Sharing out the kinetic energy in H₇⁶⁺ as a hexagonal pyramid

Nuclei 1–6 (charge 1) are at height z = 0, 1.5 from the z axis, at azimuths 0°, 60°, …, 300°; nucleus 7 (charge 1) is at (0,0,0.9). They are held fixed. An electron in ℝ³, at distances r₁, …, r₇ from them, has H = −½Δ − 1/r₁ − … − 1/r₇ in atomic units. How well do fragments of fewer than 7 nuclei bound its ground energy E from below?

Bounds are rounded outwards (lower ones down, upper ones up). Gaps, and the percentages of them closed, come from the printed bounds.

The point group C₆v makes the sites within {1–6} equivalent. The distances are
site | to 1 | to 2 | to 3 | to 4 | to 5 | to 6 | to 7
1 | 0 | 1.5 | 2.60 | 3 | 2.60 | 1.5 | 1.75
7 | 1.75 | 1.75 | 1.75 | 1.75 | 1.75 | 1.75 | 0

If H is an average of Hamiltonians with charges on fewer sites, E is at least the average of their ground energies, since H's ground state is a trial state for each of these fragments. If each fragment's weight is shared among its images under C₆v, it's enough to match the total charges 6 on {1–6} and 1 on {7}. Single atoms do best with charge 7 each and the weights 6/7 and 1/7, which gives E ≥ −24.5. For more sites, a search with linear programs picks weights, and charges in steps of 0.5. Beyond pairs it skips some sets of sites, favouring the most spread out. Pairs are certified in spheroidal coordinates, larger fragments by Birman–Schwinger.

With nearest-neighbour pairs:
−½Δ − 3.5/r₁ − 3.5/r₂ (sites 1.5 apart) ≥ −8.72, weight 5/7
−½Δ − 3.5/r₁ − 3.5/r₇ (sites 1.75 apart) ≥ −8.26, weight 2/7
The charges add up: (5/7)(7) + (2/7)(3.5) = 6 on {1–6}; (2/7)(3.5) = 1 on {7}. So E ≥ −(5/7)(8.72) − (2/7)(8.26) ≥ −8.59.

With all pairs:
−½Δ − 3.5/r₁ − 3.5/r₄ (sites 3 apart) ≥ −7.30, weight 5/7
−½Δ − 3.5/r₁ − 3.5/r₇ (sites 1.75 apart) ≥ −8.26, weight 2/7
The charges add up: (5/7)(7) + (2/7)(3.5) = 6 on {1–6}; (2/7)(3.5) = 1 on {7}. So E ≥ −(5/7)(7.30) − (2/7)(8.26) ≥ −7.58.

With triples:
−½Δ − 2/r₁ − 2/r₃ − 2/r₅ (sites 2.60, 2.60, 2.60 apart) ≥ −3.74, weight 1/6
−½Δ − 2.5/r₁ − 2.5/r₃ − 2.5/r₅ ≥ −5.20, weight 1/3
−½Δ − 2.5/r₁ − 2.5/r₄ − 2/r₇ (sites 3, 1.75, 1.75 apart) ≥ −5.34, weight 1/2
The charges add up: (1/6)(6) + (1/3)(7.5) + (1/2)(5) = 6 on {1–6}; (1/2)(2) = 1 on {7}. So E ≥ −(1/6)(3.74) − (1/3)(5.20) − (1/2)(5.34) ≥ −5.03.

With quadruples:
−½Δ − 1.5/r₁ − 1.5/r₂ − 1.5/r₄ − 1.5/r₅ (sites 1.5, 3, 2.60, 2.60, 3, 1.5 apart) ≥ −3.59, weight 1/3
−½Δ − 2/r₁ − 2/r₃ − 2/r₅ − 1.5/r₇ (sites 2.60, 2.60, 1.75, 2.60, 1.75, 1.75 apart) ≥ −4.93, weight 2/3
The charges add up: (1/3)(6) + (2/3)(6) = 6 on {1–6}; (2/3)(1.5) = 1 on {7}. So E ≥ −(1/3)(3.59) − (2/3)(4.93) ≥ −4.49.

All 7 nuclei together, with 17 Sturmian shells each, give −4.1715 ≤ E ≤ −4.1699 in 2.5 s. Gaps are measured from −4.1699.
fragments | site sets tried | lower | gap/(−E) | previous gap closed | added time
atoms | 2 | −24.5 | 488% | – | –
nearest-neighbour pairs | 2 | −8.59 | 106% | 78% | 90 ms
all pairs | 4 | −7.58 | 82% | 23% | 0.1 s
triples | 5 | −5.03 | 21% | 75% | 6.1 s
quadruples | 5 | −4.49 | 7.7% | 63% | 15 s

By weight, the chosen pairs are 2.64 apart, against 2.10 over all 21 pairs. Searching again without one pair and its equivalents takes −7.58 to −9.01 for {1,7} and −7.71 for {1,4}. The pair bound lets each fragment choose its own state, with these uncertified moments:
state | ⟨−½Δ⟩ | ⟨1/r⟩ at 1–6 | ⟨1/r⟩ at 7
{1,4}, charges 3.5, 3.5 | 6.10 | 1.91 | –
{1,7}, charges 3.5, 3.5 | 5.65 | 1.99 | 1.99
all 7 | 0.81 | 0.664 | 0.997
On average they pay 5.97 of kinetic energy for 13.6 of attraction, where the real state pays 0.81 for 5.0.

The nuclei repel by at least 10.73, so the −8.59 from nearest-neighbour pairs, unlike the atoms' bound, puts this geometry above −0.5, the energy of hydrogen and 6 distant bare nuclei.